A two-dimensional donor with Rashba coupling, in an in-plane Zeeman field

In effective atomic units, H = ½p² + 1.5(σ_xp_y − σ_yp_x) − σ_x − 1/r, with Pauli matrices σ. Enclose E, the lowest level with odd parity under x → −x combined with σ_x, in the 2D continuum.

Bounds are rounded outwards (lower ones down, upper ones up). Gaps and percentages come from the printed numbers.

Without the attraction, H₀ has the lowest band ½p² − √((1.5p_y − 1)² + (1.5p_x)²). At its minimum the spin lies along the field, and the energy is E₀ = −1.5²/2 − 1 = −2.125. Below, a label (m, spin) stands for its normalized projection on the mirror sector, so that m = 0 with ↑ has the spinor (|↑⟩ − |↓⟩)/√2.

Absorbing the coupling into a matrix gauge field costs at most (2.25 + 2.25)/2, so the diamagnetic inequality gives E ≥ −2 − 2.25 − 1 = −5.25. Giving 0.285p² to the attraction puts its lowest level in this sector, n = 1/2, at −2/0.57. Then the band of H₀ − 0.285p² starts at −1.5²/0.86 − 1 = −311/86. Together, E ≥ −7.126. From above, the trial function e^(−λr) with n, m, spin = 1/2, 0, ↑ has ⟨H⟩ = 0.5λ² − 2λ + 1, and λ = 2 gives E ≤ −1.

To prove E ≥ ε, show that H − ε has no negative eigenvalue. For a share t of the kinetic energy, write H − ε = [t(p² + λ²)/2 − 1/r] + W. The bracket is diagonal in the Sturmians, which are Coulomb functions with the common exponent λ and ⟨1/r⟩ = 1. Its entries are tλn − 1, with n = radial nodes + |m| + ½, so only the first few are negative. If W ≥ 0, then W ≥ WP(PWP)⁻¹PW for any projector P (Aronszajn), and with P on a few Sturmians that leaves a finite matrix. For one function φ, with w = ⟨s, Wφ⟩ on each Sturmian s, the determinant changes sign, so that one negative eigenvalue is lifted, if ⟨φ, Wφ⟩ + Σw²/(tλn − 1) < 0. Sturmians left out of a table have w = 0.

Take t = 0.45, λ = 2.5 and ε = −4.6. Then the band of H₀ − 0.225p² starts at −1.5²/1.1 − 1 = −67/22. That is at least ε + tλ²/2 = −3.19375, so W ≥ 0. For the single Sturmian φ with n, m, spin = 1/2, 0, ↑,
  Wφ = [0.6875/r + 1.475 + 1.5(σ_xp_y − σ_yp_x) − σ_x]φ.
The table has each operator's element between s and φ at λ = 1. By scaling, w is their sum with the weights 1.475/2.5 = 0.59, 1.5 and −1/2.5 = −0.4, plus 0.6875 for s = φ.
s (n, m, spin) | overlap | σ_xp_y − σ_yp_x | σ_x | w | tλn − 1 | w²/(tλn − 1)
1/2, 0, ↑ | 1/2 | 0 | −1/2 | 1.1825 | −0.4375 | −3.1961
3/2, 0, ↑ | −1/2 | 0 | 1/2 | −0.49500 | 0.6875 | 0.35640
3/2, 1, ↓ | 0 | √2/2 | 0 | 1.0607 | 0.6875 | 1.6365
The last column and ⟨φ, Wφ⟩ = 1.1825 add up to −0.021 < 0. That lifts the bracket's only negative entry, so E ≥ −4.6.

A mixture φ = Σ c·s does better, at t = 0.31, λ = 2.5 and ε = −3.74. Then the band of H₀ − 0.155p² starts at −1.5²/1.38 − 1 = −121/46. That covers ε + tλ²/2 = −2.77125. With ⟨X⟩ for ⟨s, Xφ⟩ at λ = 2.5,
  w = ⟨s, Wφ⟩ = 1.725·n·c + 0.615⟨1⟩ + 1.5⟨σ_xp_y − σ_yp_x⟩ − ⟨σ_x⟩.
s (n, m, spin) | c | ⟨1⟩ | ⟨σ_xp_y − σ_yp_x⟩ | ⟨σ_x⟩ | w | tλn − 1 | w²/(tλn − 1)
1/2, 0, ↑ | 15 | 2.8000 | −3.5355 | −2.8000 | 12.156 | −0.6125 | −241.25
3/2, 0, ↑ | 1 | −2.4000 | 0 | 2.4000 | −1.2885 | 0.1625 | 10.217
3/2, 1, ↑ | −1 | −0.60000 | 0 | −3.0000 | 0.043500 | 0.1625 | 0.0116
3/2, 1, ↓ | −5 | −3.00000 | 10.6066 | −0.600000 | 1.7274 | 0.1625 | 18.363
5/2, 0, ↑ | 0 | −0.40000 | 3.5355 | 0.40000 | 4.6573 | 0.9375 | 23.136
5/2, 1, ↑ | 0 | 0.34641 | 0 | 1.7321 | −1.5191 | 0.9375 | 2.4615
5/2, 1, ↓ | 0 | 1.7321 | 1.2247 | 0.34641 | 2.5559 | 0.9375 | 6.9681
5/2, 2, ↓ | 0 | 0 | −1.73205 | 0 | −2.5981 | 0.9375 | 7.2001
Here Σ cw = 172.4 and the last column sums to −172.9. Their total is negative, so E ≥ −3.74.

Now P takes all Sturmians with n ≤ N. The upper bound is Rayleigh–Ritz's in the same shells, with its own λ, and both are checked in interval arithmetic.
N | functions | λ | t | lower | upper | gap/binding | seconds, given λ
1/2 | 1 | 2.7 | 0.42 | −4.5 | −1.0 | 3.0 | 0.009
3/2 | 4 | 2.6 | 0.3 | −3.64 | −3.09 | 0.47 | 0.009
5/2 | 9 | 2.6 | 0.25 | −3.363 | −3.269 | 0.080 | 0.009
9/2 | 25 | 2.6 | 0.24 | −3.3049 | −3.30267 | 0.0019 | 0.01
13/2 | 49 | 2.6 | 0.24 | −3.303625 | −3.303569 | 4.8e-5 | 0.01
19/2 | 100 | 2.6 | 0.24 | −3.30359606 | −3.30359579 | 2.3e-7 | 0.02
The binding energy obeys 1.17859579 ≤ E₀ − E ≤ 1.17859606, and relative gaps use its lower end. The earlier lower bounds fall short of the best upper one by 165% (diamagnetic inequality), 324% (shared kinetic energy), 110% (one-function projection) and 37% (mixture).

Perturbation theory from −2 adds 1 at first order, and −2.25 (|m| = 1) at second order. Its total, −3.2500, is above the best upper bound by 4.5% of the binding energy.

Keeping only the lowest angular momenta, at N = 13/2 and the same λ, with t searched afresh:
max abs(m) | its weight in ψ at N = 19/2 (uncertified) | lower | upper
0 | 0.5482 | −4.5 | −0.9
1 | 0.4108 | −3.42 | −3.223
2 | 0.0385 | −3.3088 | −3.2986
3 | 0.0023 | −3.30382 | −3.30331
4 | 1.1e-4 | −3.303630 | −3.303558

The best Ritz function's moments (uncertified), with the first trial's in brackets, are ⟨1/r⟩ ≈ 3.68 (4.00), ⟨r⟩ ≈ 0.557 (0.500), ⟨σ_xp_y − σ_yp_x⟩ ≈ −2.24 (0) and ⟨σ_x⟩ ≈ −0.216 (−1.00).

Other levels, bounded the same way:
sector | level | lower | upper | level − E ≥ | ≤
even mirror parity | 1 | −4.6340 | −4.6339 | −1.3305 | −1.3303

Varying the Zeeman field:
Zeeman field | E₀ | binding at least | at most
0 | −1.125 | 2.7053 | 2.7056
0.5 | −1.625 | 1.8815 | 1.8816
1 | −2.125 | 1.1785 | 1.1786
2 | −3.125 | 0.4946 | 0.4947
4 | −5.125 | 0.3231 | 0.3232